Five spin-polarized fermions on Haldane's sphere at 2l = 21 with dipolar repulsion

N = 5 spin-polarized fermions share the 22 orbitals of one Landau level on a sphere, a finite shell with l = 21/2. That is one flux quantum above the value 2l = 5 N − 5 of Laughlin's ν = 1/5 state. With n_m the number of pairs of angular momentum 2l − m (m odd), and Haldane's pseudopotentials V_m as coefficients,
H = 2.483 n₁ + 0.3341 n₃ + 0.1579 n₅ + 0.101 n₇ + 0.0745 n₉ + 0.06 n₁₁ + 0.0512 n₁₃ + 0.0457 n₁₅ + 0.0422 n₁₇ + 0.0402 n₁₉ + 0.0394 n₂₁.
These are the rounded values for 10/r³ in the n = 0 Landau level, with r the chord in magnetic lengths ℓ and radius √(21/2). There is no neutralizing background. Bound the ground-state energy E.

Bounds are rounded outwards (lower ones down, upper ones up), and the certificate's constant down. Gaps come from the printed numbers, and the shares of the excess are rounded to sum to 100%.

The 11 numbers n_m ≥ 0 sum to 10. Spread evenly over the pair states they give 5.520, the mean energy of all 26,334 states. The occupations 1000000001110000000001 of the L_z orbitals give E ≤ 1.851. An unrestricted determinant (0.2 s) gives E ≤ 1.309. The best vector in 795 occupation states (60 ms) gives E ≤ 1.032. Gaps to the best upper bound are given as shares of the 4.488 gained below that mean.

Minimizing ⟨H⟩ over mean n_m, under conditions that every state obeys, bounds E from below. The rank-k density multipole has the square G_k = 5 + 2 Σ R_k(m) n_m ≥ 0, where the 6j symbol in R_k(m) = 22(−1)^m{21/2 21/2 21−m; 21/2 21/2 k} makes it a polynomial in x = (21 − m)(22 − m)/241.5 − 1: R₁ = x, R₂ = (483 x² + 2 x − 161)/320.
With G₁ alone, the minimum 0.868 has n₇ = 335/72 and n₉ = 385/72, where R₁ ≈ −0.130, −0.354 and G₁ = 0. Dually, with rounded multipliers, every V_m ≥ 0.1164 + 0.1185 R₁, and Σ R_k n_m ≥ −2.5, so E ≥ 10·0.1164 − 2.5·0.1185 ≥ 0.867.
With G₁ and G₂ alone, the minimum 0.947 has n₅ ≈ 0.573, n₇ ≈ 7.88 and n₂₁ = 105/68, where R₂ ≈ −0.478, −0.478, 1.000 and G₁ = G₂ = 0. Dually, again with rounded multipliers, every V_m ≥ 0.1723 + 0.2216 R₁ + 0.0887 R₂, so E ≥ 10·0.1723 − 2.5·0.3103 ≥ 0.947.
With G₁, …, G₅ alone, the minimum 0.950 has n₅ ≈ 0.681, n₇ ≈ 7.70, n₁₉ ≈ 1.49 and n₂₁ ≈ 0.131, where R₅ ≈ 0.260, −0.205, −0.649, −1.000 and G₁ = G₂ = G₅ = 0.
Each row gives the bound, and the multipole that its minimum violates most, both from unrounded n_m.
conditions | E ≥ | gap | worst multipole | time
G_k, k ≤ 1 | 0.868 | 3.7% | G₂ = −2.8 | <1 ms
G_k, k ≤ 2 | 0.947 | 1.9% | G₁₅ = −3.1 | <1 ms
G_k, k ≤ 3 | 0.947 | 1.9% | G₁₅ = −3.1 | <1 ms
G_k, k ≤ 4 | 0.947 | 1.9% | G₁₅ = −3.1 | <1 ms
G_k, k ≤ 5 | 0.950 | 1.8% | G₁₄ = −0.22 | 1 ms
G_k, k ≤ 6 | 0.950 | 1.8% | G₁₄ = −0.22 | 1 ms
G_k, k ≤ 8 | 0.950 | 1.8% | G₁₄ = −0.22 | 2 ms
G_k, k ≤ 10 | 0.950 | 1.8% | G₁₄ = −0.22 | 2 ms
G_k, k ≤ 12 | 0.950 | 1.8% | G₁₄ = −0.22 | 3 ms
G_k, k ≤ 16 | 0.950 | 1.8% | all ≥ 0 | 4 ms

A rounded certificate for the full linear program subtracts
0.1051 G₁ + 0.0426 G₂ + 0.0031 G₅ + 0.0001 G₁₄
from H, leaving the constant −0.75450 and pair energies ≥ 0.17039. So E ≥ 10·0.17039 − 0.75450 ≥ 0.949. The best trial state's excess of 0.083 over that sits, by unrounded values, in G₂ (42%), G₅ (19%), n₉ (12%), G₁ (9%), n₁₁ (9%) and n₁₃ (4%), with the other 5% in smaller terms. The unrounded certificate, which isn't printed, proves the stronger 0.950.

For cubic O, O†O + OO† has no three-body part, so it constrains the n_m too. Its positivity for O = a†a†a† (T1: 27 blocks up to 4×4, 60 ms) leaves the bound as it is. Adding O = a†a†a (T2: 31 blocks up to 11×11, 0.2 s) gives 0.994 (gap 0.85%). In all, 0.994 ≤ E ≤ 1.032, with the lower bound from the run with T2, whose own certificate isn't printed.

The mean n_m for m ≤ 19 at each optimum, and the structure factor from all the unrounded n_m (uncertified):
m | x | spread evenly | linear program | + T1, T2 | best trial
1 | 0.74 | 1.77 | 0 | 0.00 | 0.00
3 | 0.42 | 1.60 | 0 | 0.00 | 0.01
5 | 0.13 | 1.43 | 0.68 | 2.37 | 3.47
7 | −0.13 | 1.26 | 7.70 | 4.32 | 2.40
9 | −0.35 | 1.08 | 0 | 1.16 | 1.31
11 | −0.54 | 0.91 | 0 | 0.31 | 0.80
13 | −0.70 | 0.74 | 0 | 0.20 | 0.57
15 | −0.83 | 0.56 | 0 | 0.31 | 0.53
17 | −0.92 | 0.39 | 0.03 | 0.70 | 0.50
19 | −0.98 | 0.22 | 1.40 | 0.49 | 0.34
G_k/5 for k = 1, …, 12, linear program: 0, 0, 0.95, 2.60, 0, 0.54, 1.26, 1.89, 0.40, 0.37, 1.37, 1.66.
+ T1, T2: 0.00, 0.10, 0.99, 2.05, 0.61, 0.59, 1.10, 1.25, 0.98, 0.88, 1.11, 1.11.
Best trial: 0.01, 0.16, 1.01, 1.69, 1.02, 0.69, 0.79, 1.09, 1.24, 1.16, 0.98, 0.77.

Adding ⟨H⟩ ≤ 1.032 and extremizing each quantity proves that every ground state has ⟨n₁⟩ ≤ 0.02, ⟨n₃⟩ ≤ 0.37, 5.41 ≤ ⟨G₄⟩ ≤ 12.96 and G₁ ≤ 0.381. As L(L + 1) = 120.75 G₁, its angular momentum is L ≤ 11/2, out of a possible 85/2.